A sum of squares for the XY model on two squares that share a corner

Each site has a spin ½ with Pauli matrices X, Y, Z, and a string is a product of these. Enclose the lowest eigenvalue E₀ of
  (a) H = X₁X₂ + X₁X₃ − X₂X₄ − X₃X₄ − X₄X₅ − X₄X₆ + X₅X₇ + X₆X₇ + 3Y₁Y₂ + 3Y₁Y₃ + 3Y₂Y₄ + 3Y₃Y₄ + 3Y₄Y₅ + 3Y₄Y₆ + 3Y₅Y₇ + 3Y₆Y₇
  (b) H = 2X₁X₂ + 2X₁X₃ + 2X₂X₄ + 2X₃X₄ + 2X₄X₅ + 2X₄X₆ + 2X₅X₇ + 2X₆X₇ + Y₁Y₂ + Y₁Y₃ + 2Y₂Y₄ + 2Y₃Y₄ + 2Y₄Y₅ + 2Y₄Y₆ + Y₅Y₇ + Y₆Y₇

Bounds are rounded outwards (lower ones down, upper ones up). Unless stated otherwise, percentages come from the rounded numbers as printed.

(a) Giving each term its own lowest eigenvalue, E₀ ≥ −32. The aim is to write the energy as a constant plus squares A†A, whose means cannot be negative. H is unchanged by the site permutations (1 7)(2 5 3 6) and (2 3). Average the ground state over the group that these generate, and write ≃ between operators that then have equal means. Then H ≃ 4X₁X₂ − 4X₂X₄ + 12Y₁Y₂ + 12Y₂Y₄. In A†A, two strings with real coefficients leave a cross term only if they commute, and a relative factor i reverses that. Take
  A₁ = 12 − 2X₃X₄ + 2X₅X₇ + 11Y₄Y₅
    A₁² = 273 − 48X₃X₄ + 48X₅X₇ + 264Y₄Y₅ − 8X₃X₄X₅X₇ ≃ 273 − 48X₂X₄ + 48X₁X₂ + 264Y₂Y₄ − 8X₁X₂X₄X₅
  A₂ = 4X₂X₄ + X₅X₇ − iZ₁Y₂X₃ + 3iX₂Z₄Y₆
    A₂†A₂ = 27 + 8X₂X₄X₅X₇ + 8Z₁Z₂X₃X₄ + 24Y₄Y₆ ≃ 27 + 8X₁X₂X₄X₅ + 8Z₁Z₂X₃X₄ + 24Y₂Y₄
  A₃ = 6Y₆ + 6Y₇ + iX₄Z₆ − iX₅Z₇
    A₃†A₃ = 74 + 72Y₆Y₇ − 12X₄X₆ + 12X₅X₇ − 2X₄X₅Z₆Z₇ ≃ 74 + 72Y₁Y₂ − 12X₂X₄ + 12X₁X₂ − 2Z₁Z₂X₃X₄
Let W = A₁² + A₂†A₂ + 4A₃†A₃, and compare it with the energy term by term:
operator | coefficient in W | in 24H
X₁X₂ | 48 + 4·12 = 96 | 96
X₂X₄ | −48 + 4·(−12) = −96 | −96
Y₁Y₂ | 4·72 = 288 | 288
Y₂Y₄ | 264 + 24 = 288 | 288
X₁X₂X₄X₅ | −8 + 8 = 0 | 0
Z₁Z₂X₃X₄ | 8 + 4·(−2) = 0 | 0
1 | 273 + 27 + 4·74 = 596 | 0
So 24H ≃ W − 596. As ⟨W⟩ ≥ 0, E₀ ≥ −149/6 ≥ −24.8334.

For an upper bound, take these blocks side by side (unnormalized, with Z = 1 on ↑):
  −4i|↑↑⟩ − 5|↑↓⟩ + 5|↓↑⟩ − 4i|↓↓⟩ on sites 1 and 3, with ⟨X₁⟩ = ⟨X₃⟩ = 0, ⟨Y₁⟩ = 40/41, ⟨Y₃⟩ = −40/41, ⟨X₁X₃⟩ = −9/41, ⟨Y₁Y₃⟩ = −1
  |↑↑⟩ + i|↑↓⟩ − i|↓↑⟩ + |↓↓⟩ on sites 2 and 4, with ⟨X₂⟩ = ⟨X₄⟩ = ⟨X₂X₄⟩ = 0, ⟨Y₂⟩ = ⟨Y₂Y₄⟩ = −1, ⟨Y₄⟩ = 1
  |↑⟩ − i|↓⟩ on site 5, with ⟨X₅⟩ = 0, ⟨Y₅⟩ = −1
  −4i|↑↑⟩ + 5|↑↓⟩ − 5|↓↑⟩ − 4i|↓↓⟩ on sites 6 and 7, with ⟨X₆⟩ = ⟨X₇⟩ = 0, ⟨Y₆⟩ = −40/41, ⟨Y₇⟩ = 40/41, ⟨X₆X₇⟩ = −9/41, ⟨Y₆Y₇⟩ = −1
A term's mean is the product of its parts' means in the blocks. This gives ⟨H⟩ = −9/41 − 9/41 + 3·(40/41)·(−1) + 3·(−1) + 3·(−1) + 3·(−40/41) + 3·(−1) + 3·(−40/41) + 3·(−1)·(40/41) + 3·(−1) = −990/41 ≤ −24.1463.

Hence −24.8334 ≤ E₀ ≤ −24.1463, a gap of 2.8% of the trial energy's depth below the spectrum's mean (at 0). Numerically (uncertified) E₀ ≈ −24.5133, so the upper bound has 53% of the slack. Of the unrounded lower bound's slack in the ground state, in shares rounded to add up, the squares in turn hold 46%, 41%, 13%.

(b) Term by term, E₀ ≥ −28. Average as before. Then H ≃ 8X₁X₂ + 8X₂X₄ + 4Y₁Y₂ + 8Y₂Y₄. Take
  A₁ = 4Y₂Y₄ − 2Y₆Y₇ − 2iZ₁X₂Y₃ − 3iY₂Z₄X₅
    A₁†A₁ = 33 − 16Y₂Y₄Y₆Y₇ − 16Z₁Z₂Y₃Y₄ + 24X₄X₅ ≃ 33 − 16Y₁Y₂Y₄Y₅ − 16Z₁Y₂Z₃Y₄ + 24X₂X₄
  A₂ = 8 + 6X₃X₄ + 2Y₁Y₃ + 3Y₄Y₅ + Y₄Y₆ + iY₂Z₄X₆ − iY₃Z₄X₆ − iZ₄Y₅X₆
    A₂†A₂ = 117 + 96X₃X₄ + 32Y₁Y₃ + 48Y₄Y₅ + 16Y₄Y₆ + 12Y₂X₃Y₄X₆ − 12X₃Y₄Y₅X₆ + 12Y₁Y₃Y₄Y₅ + 4Y₁Y₃Y₄Y₆ + 6Y₅Y₆ − 6Y₂X₄Y₅X₆ + 6Y₃X₄Y₅X₆ + 6X₄X₆ − 2Y₂Y₃ − 2Y₂Y₅ + 2Y₃Y₅ ≃ 117 + 102X₂X₄ + 32Y₁Y₂ + 64Y₂Y₄ + 16Y₁Y₂Y₄Y₅ + 4Y₂Y₃
  A₃ = 4 + 4X₁X₃ + 2Y₃Y₄ + iZ₁Y₂X₃
    A₃†A₃ = 37 + 32X₁X₃ + 16Y₃Y₄ + 8Y₁Y₂ + 4Z₁Y₂Z₃Y₄ ≃ 37 + 32X₁X₂ + 16Y₂Y₄ + 8Y₁Y₂ + 4Z₁Y₂Z₃Y₄
Let W = A₁†A₁ + A₂†A₂ + 4A₃†A₃:
operator | in W | in 16H
X₁X₂ | 4·32 = 128 | 128
X₂X₄ | 24 + 102 = 126 | 128
Y₁Y₂ | 32 + 4·8 = 64 | 64
Y₂Y₄ | 64 + 4·16 = 128 | 128
Y₁Y₂Y₄Y₅ | −16 + 16 = 0 | 0
Z₁Y₂Z₃Y₄ | −16 + 4·4 = 0 | 0
Y₂Y₃ | 4 | 0
1 | 33 + 117 + 4·37 = 298 | 0
So 16H ≃ W − 298 + 2X₂X₄ − 4Y₂Y₃. As ⟨W⟩ ≥ 0 and no string's mean exceeds 1 in size, E₀ ≥ (−298 − 2 − 4)/16 = −19.

For an upper bound, start from the uniform mixture with X₁X₂ = X₁X₃ = X₃X₄ = X₄X₅ = X₅X₇ = X₆X₇ = −1. With c = cos θ and s = sin θ, U = exp(iθG/2) has U†PU = cP + i·sPG if P anticommutes with G. Apply U in turn for
  G = X₁Z₂Y₄, c₁ = 24/25, s₁ = −7/25
  G = Y₄Z₆X₇, c₂ = 24/25, s₂ = −7/25
  G = X₁Z₃Y₄, c₃ = 24/25, s₃ = −7/25
  G = Y₄Z₅X₇, c₄ = 24/25, s₄ = −7/25
Only products of the fixed strings have nonzero means in the starting state, so ⟨X₁X₂⟩ = −c₁ = −24/25, ⟨X₁X₃⟩ = −c₃ = −24/25, ⟨X₂X₄⟩ = −c₂c₃c₄ = −13824/15625, ⟨X₃X₄⟩ = −c₁c₂c₄ = −13824/15625, ⟨X₄X₅⟩ = −c₁c₂c₃ = −13824/15625, ⟨X₄X₆⟩ = −c₁c₃c₄ = −13824/15625, ⟨X₅X₇⟩ = −c₄ = −24/25, ⟨X₆X₇⟩ = −c₂ = −24/25, ⟨Y₁Y₂⟩ = ⟨Y₁Y₃⟩ = ⟨Y₅Y₇⟩ = ⟨Y₆Y₇⟩ = 0, ⟨Y₂Y₄⟩ = s₁ = −7/25, ⟨Y₃Y₄⟩ = s₃ = −7/25, ⟨Y₄Y₅⟩ = s₄ = −7/25, ⟨Y₄Y₆⟩ = s₂ = −7/25. This gives ⟨H⟩ = 2·(−24/25) + 2·(−24/25) + 2·(−13824/15625) + 2·(−13824/15625) + 2·(−13824/15625) + 2·(−13824/15625) + 2·(−24/25) + 2·(−24/25) + 2·(−7/25) + 2·(−7/25) + 2·(−7/25) + 2·(−7/25) ≤ −16.9978.

Hence −19 ≤ E₀ ≤ −16.9978, a gap of 12% of the trial energy's depth below the spectrum's mean (at 0). Numerically E₀ ≈ −17.7883, so the lower bound has 61% of the slack. The squares hold 38%, 25%, 19%, and the leftover terms 18%.